Proving Temple's hypothesis for ¹A₁, ³A₁ and ³B₂ in two electrons on charges 1, 3/2, 1 and 1 (centred triangle, R = 2 bohr)

Two electrons move in the continuum around fixed point charges: X(2), X(3) and X(4) form an equilateral triangle, at a distance R from X(1) at its centre, where R = 2. In atomic units Ĥ = h₁ + h₂ + 1/r₁₂, with h = −∇²/2 − 1/r_X(1) − (3/2)/r_X(2) − 1/r_X(3) − 1/r_X(4). Energies omit the Coulomb energy among the centres, 2·1/2 + (3/2)/2 + 1/3.464 + 2·(3/2)/3.464 ≈ 2.905. The point group is C2v, with X(1) at (0, 0, −0.22), X(2) at (0, 0, 1.78), X(3) at (0, 1.73, −1.22) and X(4) at (0, −1.73, −1.22). In each of the sectors ¹A₁ (totally symmetric), ³A₁ and ³B₂ (transforming like y), the levels are E₀ ≤ E₁ ≤ …, with each multiplet counted once. How much repulsion must a bound on E₁ keep for Temple's inequality to bound E₀?

Bounds are rounded outwards (lower ones and ρ down, upper ones up). Gaps and widths come from the printed numbers, and the gaps are rounded up.

For a normalized ψ of K symmetrized correlated Gaussians, λ = ⟨Ĥ⟩ is an upper bound and r = (Ĥ − λ)ψ is the residual. If λ < ρ ≤ E₁, then (Ĥ − E₀)(Ĥ − ρ) ≥ 0, which gives Temple's E₀ ≥ λ − ‖r‖²/(ρ − λ). Even with half its kinetic energy, h is certified to stay above −3.9. So with T the electrons' kinetic energy and any s > 0, Ĥ + c ≥ (T + s)/2 for c = 7.8 + s/2. Dividing the product by Ĥ + c discounts the residual's short wavelengths, and gives the weighted bound E₀ ≥ λ − μ(ρ + c)/(ρ − λ) for a certified μ ≥ 2⟨r|(T + s)⁻¹|r⟩. Both norms are rounded up far enough to cover the rounding of λ.

The states of h below −0.479 are counted by the eigenvalues above 1 of its Birman–Schwinger kernel. Expanding that in 1540 Sturmians, with a bound on the rest, shows that eigenvalue number 29 is at most 0.98, so there are only 28: 12×a₁ + 7×b₂ + 6×b₁ + 3×a₂. Gaussian orbitals |i⟩ approximate those, and 4×a₁ + 2×b₂ + b₁ + a₂ more, marked °, allow for correlation. Bounds on their residuals prove h ≥ Σ eᵢ|i⟩⟨i| − 0.479(1 − P), where P projects on all 36. These are the main ones used below, with their radius about the centre of charge, their mean inverse distance from each kind of centre (which shows where they sit) and their e:

orbital | √⟨r²⟩ | ⟨1/r_X(1)⟩ | ⟨1/r_X(2)⟩ | ⟨1/r_X(3)⟩ | e
1a₁ | 1.63 | 0.86 | 1.04 | 0.40 | −2.3573
2a₁ | 1.91 | 0.77 | 0.93 | 0.49 | −1.9689
1b₂ | 2.28 | 0.54 | 0.33 | 0.72 | −1.6464
3a₁ | 2.48 | 0.73 | 0.44 | 0.59 | −1.3626
2b₂ | 2.7 | 0.42 | 0.49 | 0.39 | −1.1176
4a₁ | 2.9 | 0.45 | 0.41 | 0.40 | −1.0782
6a₁ | 3.9 | 0.35 | 0.39 | 0.27 | −0.8749
3b₂ | 4.3 | 0.33 | 0.25 | 0.32 | −0.8058
7a₁ | 4.3 | 0.32 | 0.27 | 0.31 | −0.7378
8a₁ | 4.6 | 0.32 | 0.27 | 0.27 | −0.6627
13a₁° | 3.8 | 0.68 | 0.49 | 0.53 | −0.4070

Without repulsion a configuration has its bare energy, the sum of its e. A state with an electron outside P is only known to lie above −2.3573 − 0.479 = −2.8363, a ceiling on every bound from these orbitals. Bazley's projection restores part of the repulsion: by Cauchy–Schwarz, 1/r₁₂ is at least the operator that is (Q r₁₂ Q)⁻¹ on a set Q of configurations and 0 elsewhere, so that replacement lowers every level. A bound is set either by an eigenvalue of the matrix inside Q or by something left outside. Q starts from the lowest two configurations. Each later step adds the lowest one outside if that holds the bound down, and otherwise the one that gains most at that step. The first few give a certificate: with their bare energies D on a diagonal and a rounded matrix M ≥ Q r₁₂ Q, completing squares in D + M⁻¹ − x leaves as many negative ones as there are eigenvalues below x. That is done with the exact M⁻¹ and shown rounded, without terms under 0.0005, and rounding M and x can leave it a little below the table's row for the same configurations. The conclusions use each table's last row, and not these short certificates. Each table also shows how far below λ the two bounds on E₀ fall with that ρ, rounded up.

¹A₁ has 16·17/2 (a₁⊗a₁) + 9·10/2 (b₂⊗b₂) + 7·8/2 (b₁⊗b₁) + 4·5/2 (a₂⊗a₂) = 219 configurations. With K = 256 (96 s), λ = −4.1059305, ‖r‖² = 0.0314, s = 2, c = 8.8 and μ = 5.93×10⁻⁶.

added to Q | its bare energy | ρ set by | ρ | ρ − λ | Temple gap | weighted gap
nothing |  | 1a₁ 2a₁ | −4.327 | −0.2210695 | no bound | no bound
(1a₁)² | −2.3573 − 2.3573 = −4.7146 | Q's matrix | −4.173 | −0.0670695 | no bound | no bound
1a₁ 2a₁ | −2.3573 − 1.9689 = −4.3262 | (2a₁)² | −3.938 | 0.1679305 | 0.187 | 0.0001717
(2a₁)² | −1.9689 − 1.9689 = −3.9378 | 1a₁ 3a₁ | −3.720 | 0.3859305 | 0.0814 | 0.0000781
1a₁ 3a₁ | −2.3573 − 1.3626 = −3.7199 | Q's matrix | −3.715 | 0.3909305 | 0.0804 | 0.0000772
1a₁ 6a₁ | −2.3573 − 0.8749 = −3.2322 | Q's matrix | −3.708 | 0.3979305 | 0.0790 | 0.0000759
2a₁ 4a₁ | −1.9689 − 1.0782 = −3.0471 | Q's matrix | −3.702 | 0.4039305 | 0.0778 | 0.0000749
all 219 |  | Q's matrix | −3.665 | 0.4409305 | 0.0713 | 0.0000691

In this order it takes two configurations to lift ρ above λ. For the first three, with x = −3.715:

rows of M | rows of M⁻¹, to four decimals | diagonal of D + M⁻¹ − x
1.845  −0.249  −0.498 | 0.5859  0.0844  0.1204 | −0.4137
−0.249  1.700  0.020 | 0.0844  0.6005  0.0125 | −0.0107
−0.498  0.020  2.410 | 0.1204  0.0125  0.4397 | 0.2169

The quadratic form is about −0.414(v₁ − 0.204v₂ − 0.291v₃)² + 0.252(v₃ + 0.147v₂)² + 0.0010v₂². Outside Q nothing is below 1a₁ 3a₁ at −3.7199, so E₁ ≥ −3.7199.

³A₁ has 16·15/2 (a₁⊗a₁) + 9·8/2 (b₂⊗b₂) + 7·6/2 (b₁⊗b₁) + 4·3/2 (a₂⊗a₂) = 183 configurations. With K = 256 (100 s), λ = −3.9202191, ‖r‖² = 0.0290, s = 2, c = 8.8 and μ = 4.07×10⁻⁶.

added to Q | its bare energy | ρ set by | ρ | ρ − λ | Temple gap | weighted gap
nothing |  | 1a₁ 3a₁ | −3.720 | 0.2002191 | 0.145 | 0.0001033
1a₁ 2a₁ | −2.3573 − 1.9689 = −4.3262 | 1a₁ 3a₁ | −3.720 | 0.2002191 | 0.145 | 0.0001033
1a₁ 3a₁ | −2.3573 − 1.3626 = −3.7199 | 1a₁ 4a₁ | −3.436 | 0.4842191 | 0.0599 | 0.0000451
1a₁ 4a₁ | −2.3573 − 1.0782 = −3.4355 | Q's matrix | −3.371 | 0.5492191 | 0.0529 | 0.0000403
1a₁ 7a₁ | −2.3573 − 0.7378 = −3.0951 | Q's matrix | −3.368 | 0.5522191 | 0.0526 | 0.0000401
1a₁ 13a₁° | −2.3573 − 0.4070 = −2.7643 | Q's matrix | −3.364 | 0.5562191 | 0.0522 | 0.0000398
1a₁ 8a₁ | −2.3573 − 0.6627 = −3.0200 | Q's matrix | −3.362 | 0.5582191 | 0.0520 | 0.0000397
all 183 |  | Q's matrix | −3.348 | 0.5722191 | 0.0507 | 0.0000388

Dropping the repulsion already gives ρ > λ. For the first three, with x = −3.374:

rows of M | rows of M⁻¹, to four decimals | diagonal of D + M⁻¹ − x
2.71  −0.36  −0.09 | 0.3755  0.0459  0.0116 | −0.5767
−0.36  2.96  −0.06 | 0.0459  0.3436  0.0078 | −0.0023
−0.09  −0.06  3.16 | 0.0116  0.0078  0.3169 | 0.2554

The quadratic form is about −0.577(v₁ − 0.080v₂ − 0.020v₃)² + 0.256(v₃ + 0.034v₂)² + 0.0010v₂². Outside Q nothing is below 2a₁ 3a₁ at −3.3315, so E₁ ≥ −3.374, against the table's −3.371.

³B₂ has 16·9 (a₁⊗b₂) + 7·4 (b₁⊗a₂) = 172 configurations. With K = 256 (100 s), λ = −3.6368157, ‖r‖² = 0.0284, s = 2, c = 8.8 and μ = 5.37×10⁻⁶.

added to Q | its bare energy | ρ set by | ρ | ρ − λ | Temple gap | weighted gap
nothing |  | 2a₁ 1b₂ | −3.616 | 0.0208157 | 1.37 | 0.0013374
1a₁ 1b₂ | −2.3573 − 1.6464 = −4.0037 | 2a₁ 1b₂ | −3.616 | 0.0208157 | 1.37 | 0.0013374
2a₁ 1b₂ | −1.9689 − 1.6464 = −3.6153 | 1a₁ 2b₂ | −3.475 | 0.1618157 | 0.176 | 0.0001768
1a₁ 2b₂ | −2.3573 − 1.1176 = −3.4749 | Q's matrix | −3.286 | 0.3508157 | 0.0810 | 0.0000845
1b₂ 4a₁ | −1.6464 − 1.0782 = −2.7246 | Q's matrix | −3.283 | 0.3538157 | 0.0803 | 0.0000838
2a₁ 3b₂ | −1.9689 − 0.8058 = −2.7747 | Q's matrix | −3.280 | 0.3568157 | 0.0796 | 0.0000831
1b₂ 6a₁ | −1.6464 − 0.8749 = −2.5213 | Q's matrix | −3.278 | 0.3588157 | 0.0792 | 0.0000827
all 172 |  | Q's matrix | −3.266 | 0.3708157 | 0.0766 | 0.0000802

Dropping the repulsion already gives ρ > λ. For the first three, with x = −3.288:

rows of M | rows of M⁻¹, to four decimals | diagonal of D + M⁻¹ − x
2.98  −0.26  −0.22 | 0.3398  0.0273  0.0244 | −0.3759
−0.26  3.08  0.18 | 0.0273  0.3281  −0.0186 | 0.0008
−0.22  0.18  2.86 | 0.0244  −0.0186  0.3527 | 0.1658

The quadratic form is about −0.376(v₁ − 0.072v₂ − 0.065v₃)² + 0.167(v₃ − 0.100v₂)² + 0.0011v₂². Outside Q nothing is below 1a₁ 3b₂ at −3.1631, so E₁ ≥ −3.288, against the table's −3.286.

Below, E₀ is enclosed by λ and the smallest gap. Separate Ritz calculations bound E₁ from above. The width of E₀'s enclosure is given relative to the ionization energy (the ion's ground energy, from a separate trial function, less this level's upper bound: −2.355 + 4.105 = 1.750 for ¹A₁, −2.355 + 3.920 = 1.565 for ³A₁, −2.355 + 3.636 = 1.281 for ³B₂).

sector | leading configurations of E₀ → E₁ (uncertified) | E₀ | width | E₁ | E₁ − E₀
¹A₁ | (1a₁)² (87%) → 1a₁ 2a₁ (78%) | [−4.1059996, −4.1059305] | 0.0039% | [−3.665, −3.628] | [0.440, 0.478]
³A₁ | 1a₁ 2a₁ (98%) → 1a₁ 3a₁ (95%) | [−3.9202579, −3.9202191] | 0.0025% | [−3.348, −3.332] | [0.572, 0.589]
³B₂ | 1a₁ 1b₂ (97%) → 2a₁ 1b₂ (96%) | [−3.6368959, −3.6368157] | 0.0063% | [−3.266, −3.253] | [0.370, 0.384]

The lowest triplet is ³A₁, as the same methods give ³B₂ ≥ −3.6368959, ³B₁ ≥ −3.2781 and ³A₂ ≥ −2.9577.